Five strictly correlated electrons in an exponential dot with an exponential core

In the continuous plane, five electrons have a density ρ that is the sum of a part ∝ exp(−2r), holding 2, and a part ∝ exp(−0.4r), holding 3. Pairs at distance d repel with w = 1/d. V is the least mean repulsion of any plan, a joint distribution of the 5 positions with density ρ.

Bounds on V are rounded outwards (lower ones down, upper ones up), and percentages come from the printed numbers unless stated otherwise.

A first bound uses only ∫r²ρ = 2·1.5 + 3·37.5 = 115.5. As Σ_{i<j} d² = 5Σ|r_i|² − |Σr_i|², the mean d² of the 10 pairs is at most (1/2)·115.5 = 57.75, and since w is falling and convex in d², V is at least 10 times w at that d²: V ≥ 1.31.

Upper bounds. The mean number N(r) within r is 1, 2, … at r = 0.753, 1.53, 3.05, 5.72. Cut ρ into 2000 thin annuli of equal weight, deal them into 400 equally likely configurations, optimize each one's angles and rotate it at random. Placing electrons at N(r) = t, 1 + t, 2 + t, … for 0 < t < 1 gives V ≤ 2.6421, the zigzag t, 2 − t, 2 + t, 4 − t, 4 + t gives 2.5638, and annealing the deal gives 2.5568 (4 s).

Lower bounds. Suppose w ≥ g = u(r) + u(r′) + Σ_{l≤L} K_l(r, r′) cos lθ at all radii and mutual angles θ, where each kernel K_l is positive semidefinite. Summed over all pairs and self-pairs, its term is a sum of squared multipole moments, which average at least those of ρ (zero for l > 0). So V ≥ 4∫ρu + ½∬ρρK₀ − ½Σ∫ρK_l(r, r). A semidefinite program finds g in 18 radial splines, and interval arithmetic checks it everywhere, lowering it slightly where needed. Gaps to the best plan are relative to its repulsion:
L | unknowns | V ≥ | gap | time | g at r = r′ = 2.2
0 | 171 | 2.2955 | 10% | 5 s | 0.227
1 | 342 | 2.5473 | 0.37% | 8 s | 0.304 + 0.083 cos θ
2 | 513 | 2.5529 | 0.15% | 10 s | 0.314 + 0.096 cos θ + 0.007 cos 2θ
3 | 684 | 2.5530 | 0.15% | 11 s | 0.313 + 0.096 cos θ + 0.007 cos 2θ
4 | 855 | 2.5531 | 0.14% | 15 s | 0.314 + 0.095 cos θ + 0.007 cos 2θ + 0.001 cos 4θ
Terms of g under 0.0005 in size are left out.

So 2.5531 ≤ V ≤ 2.5568. What follows is uncertified. In the best plan, multipole fluctuations account for 34% of the unrounded gap (l = 0), 8% (l = 1), 10% (l = 2), 7% (l = 3) and 8% (l = 4). The rest is any other l, w − g on the plan's pairs, and discretization.

The bound's derivative approximates the Kantorovich potential v = δV/δρ; a trap −v would balance the repulsion. The last three columns are averages over the best plan, for an electron at r and for the count within r:
r | N(r) | ρ | v − v(11) | r² × outward force | distance to nearest neighbour | count's variance
0.25 | 0.19 | 0.84 | 1.82 | 0.02 | 1.6 | 0.16
0.51 | 0.60 | 0.52 | 1.72 | 0.12 | 1.5 | 0.24
0.8 | 1.07 | 0.31 | 1.56 | 0.35 | 1.5 | 0.13
1.1 | 1.51 | 0.19 | 1.40 | 0.67 | 1.6 | 0.26
1.6 | 2.06 | 0.092 | 1.14 | 1.19 | 1.7 | 0.31
2.2 | 2.53 | 0.047 | 0.907 | 1.65 | 2.2 | 0.25
3 | 2.98 | 0.026 | 0.680 | 2.06 | 2.9 | 0.12
4.1 | 3.46 | 0.015 | 0.474 | 2.49 | 3.8 | 0.25
5.5 | 3.94 | 0.0085 | 0.306 | 2.99 | 4.8 | 0.10
7.5 | 4.40 | 0.0038 | 0.152 | 3.44 | 6.6 | 0.24
11 | 4.80 | 0.00094 | 0 | 3.75 | 10 | 0.16

How closely the rounded series for g follow w at r = r′ = 2.2 (rounded and not yet lowered, they can slightly exceed it):
θ | w | L = 1 | L = 2 | L = 4
15° | 1.741 | 0.384 | 0.413 | 0.412
30° | 0.878 | 0.376 | 0.401 | 0.399
45° | 0.594 | 0.363 | 0.382 | 0.380
60° | 0.455 | 0.346 | 0.359 | 0.358
75° | 0.373 | 0.325 | 0.333 | 0.333
90° | 0.321 | 0.304 | 0.307 | 0.308
105° | 0.286 | 0.283 | 0.283 | 0.284
120° | 0.262 | 0.263 | 0.263 | 0.263
150° | 0.235 | 0.232 | 0.234 | 0.235
180° | 0.227 | 0.221 | 0.225 | 0.227

Each program's dual is a relaxed pair distribution. In any plan 5 + 2⟨Σ_{i<j} cos lθ⟩ is a mean square, but these distributions need to keep it nonnegative only for l ≤ L:
l | L = 1 | L = 2 | L = 4 | plan
1 | 0.5 | 0.1 | 0.1 | 0.1
2 | −7 | 2.4 | 2.2 | 3
3 | 10 | 8 | 8 | 11
4 | 11 | 6 | 4 | 4
5 | 2.0 | 3 | 1.4 | 0.4
6 | 5 | 15 | 9 | 13

Some of the plan's configurations, as radii and angles from the outermost, with their repulsion before rounding:
13 at 0°, 3.4 at 166°, 1.8 at 286°, 1.6 at 49°, 0.17 at 180°: repulsion 2.49
9.5 at 0°, 4.0 at 139°, 2.1 at 264°, 1.2 at 23°, 0.33 at 173°: repulsion 2.54
7.4 at 0°, 3.7 at 117°, 2.9 at 248°, 0.97 at 2°, 0.45 at 174°: repulsion 2.54
6.4 at 0°, 4.4 at 116°, 2.8 at 247°, 0.85 at 355°, 0.57 at 162°: repulsion 2.55
5.7 at 0°, 5.3 at 117°, 2.4 at 241°, 0.75 at 343°, 0.69 at 142°: repulsion 2.59